A donor with 43 nuclei, in a field

An electron spin 1/2 has H = 300 Sᶻ + Σ A S·I (model values, MHz) with 1 × ⁷⁵As (I = 3/2, A = 60), 6 × ²⁹Si (I = 1/2, A = 40), 12 × ²⁹Si (I = 1/2, A = 10) and 24 × ²⁹Si (I = 1/2, A = 4). Bound the lowest energy E at M = Sᶻ + Σ Iᶻ = −16, 0 and 11.

Bounds are rounded outwards (lower ones down, upper ones up), and the pieces' minima and the coefficients in Hψ/ψ are rounded down. Gains and percentages come from the printed bounds.

A star of bonds has no sign problem, so by Perron–Frobenius each group's total spin K is maximal in the lowest state, K = (3/2, 3, 6, 12). Give each a piece A S·K + βSᶻ − μm, with m = Sᶻ + Kᶻ. These sum to H − μM if Σβ = 300 + 3μ, and then E ≥ μM + the sum of their minima. Their lower Breit–Rabi levels are −A/4 − μm − ½√(A²(K+½)² + 2Aβm + β²), or AK/2 ± β/2 − μm in the stretched states m = ±(K+½). With μ = 0, β = (166, 114, 20, 0) gives E ≥ −139.375 − 127.682 − 43.807 − 26.000 = −336.864 at every M.

Barta's bound is E ≥ min Hψ/ψ for any ψ > 0, with the off-diagonal elements made negative. View a group as 2K qubits with n up, and take ψ = Π zⁿ. To the diagonal energy, flip-flops add −Σ|A|z(2K − n)/2 with the electron up, and −Σ|A|n/(2z) with it down.

M = −16. The basis state Sᶻ = −1/2, Kᶻ = (3/2, 1, −6, −12) gives E ≤ −(300 + 60×3/2 + 40×1 − 10×6 − 4×12)/2 = −161. With μ = −11 the minima are:
  A = 60, β = 52, at m = 1: −15 + 11 − ½√(120² + 6240 + 52²) ≥ −80.394
  A = 40, β = 92, at m = 1/2: −10 + 5.5 − ½√(140² + 3680 + 92²) ≥ −93.585
  A = 10, β = 75, at m = −11/2: −2.5 − 60.5 − ½√(65² − 8250 + 75²) ≥ −83.000
  A = 4, β = 48, at m = −25/2 (stretched): 24 − 24 − 137.5 ≥ −137.500
So E ≥ −80.394 − 93.585 − 83.000 − 137.500 + 176 = −218.479. With z = (1.5, 1.2, 0.16, 0.058), Hψ/ψ is at least:
  electron up, Σn = 6: −300.384 + 75n₁ + 44n₂ + 5.8n₃ + 2.116n₄, least at (0, 0, 0, 6): −287.688
  electron down, Σn = 7: 9 − 50n₁ − 36.667n₂ − 36.25n₃ − 36.483n₄, least at (3, 4, 0, 0): −287.668
So E ≥ −287.688 by Barta. Diagonalizing 173 states certifies [−195.151, −195.150], with ⟨Kᶻ⟩ ≈ (0.89, 1.05, −5.65, −11.92).

M = 0. The basis state Sᶻ = −1/2, Kᶻ = (3/2, 3, 6, −10) gives E ≤ −(300 + 60×3/2 + 40×3 + 10×6 − 4×10)/2 = −265. With μ = −2.6 the minima are:
  A = 60, β = 100.2, at m = 1: −15 + 2.6 − ½√(120² + 12024 + 100.2²) ≥ −107.878
  A = 40, β = 50, at m = 5/2: −10 + 6.5 − ½√(140² + 10000 + 50²) ≥ −93.083
  A = 10, β = 52, at m = 5/2: −2.5 + 6.5 − ½√(65² + 2600 + 52²) ≥ −44.809
  A = 4, β = 90, at m = −17/2: −1 − 22.1 − ½√(50² − 6120 + 90²) ≥ −56.567
So E ≥ −107.878 − 93.083 − 44.809 − 56.567 = −302.337. With z = (1.7, 1.7, 1.7, 1.7), Hψ/ψ is at least:
  electron up, Σn = 22: −549.6 + 81n₁ + 54n₂ + 13.5n₃ + 5.4n₄, least at (0, 0, 0, 22): −430.8
  electron down, Σn = 23: 9 − 47.648n₁ − 31.765n₂ − 7.942n₃ − 3.177n₄, least at (3, 6, 12, 2): −426.192
So E ≥ −430.8 by Barta. Diagonalizing 728 states certifies [−276.65, −276.64], with ⟨Kᶻ⟩ ≈ (1.46, 2.93, 5.70, −9.62).

M = 11. The basis state Sᶻ = −1/2, Kᶻ = (3/2, 3, 6, 1) gives E ≤ −(300 + 60×3/2 + 40×3 + 10×6 + 4×1)/2 = −287. With μ = −1.6 the minima are:
  A = 60, β = 119, at m = 1: −15 + 1.6 − ½√(120² + 14280 + 119²) ≥ −116.891
  A = 40, β = 69, at m = 5/2: −10 + 4 − ½√(140² + 13800 + 69²) ≥ −103.675
  A = 10, β = 28.2, at m = 9/2: −2.5 + 7.2 − ½√(65² + 2538 + 28.2²) ≥ −38.770
  A = 4, β = 79, at m = 3/2: −1 + 2.4 − ½√(50² + 948 + 79²) ≥ −47.817
So E ≥ −116.891 − 103.675 − 38.770 − 47.817 − 17.6 = −324.753. With z = (2, 2, 4.3, 12), Hψ/ψ is at least:
  electron up, Σn = 33: −1263 + 90n₁ + 60n₂ + 26.5n₃ + 26n₄, least at (0, 0, 9, 24): −400.5
  electron down, Σn = 34: 9 − 45n₁ − 30n₂ − 6.163n₃ − 2.167n₄, least at (3, 6, 12, 13): −408.127
So E ≥ −408.127 by Barta. Diagonalizing 448 states certifies [−299.02, −299.01], with ⟨Kᶻ⟩ ≈ (1.46, 2.93, 5.72, 1.36).

Each bound's distance from the upper end of E's enclosure, relative to that end's gain below the basis state. The last two bounds optimize a log ψ that is quadratic in the n's:
M | gain | pieces | Barta | quadratic, lower | quadratic, upper
−16 | 34.15 | 68% | 271% | −197.44 (6.7%) | −195.102 (0.14%)
0 | 11.64 | 221% | 1324% | −285.52 (76%) | −276.51 (1.1%)
11 | 12.01 | 214% | 909% | −306.93 (66%) | −298.91 (0.83%)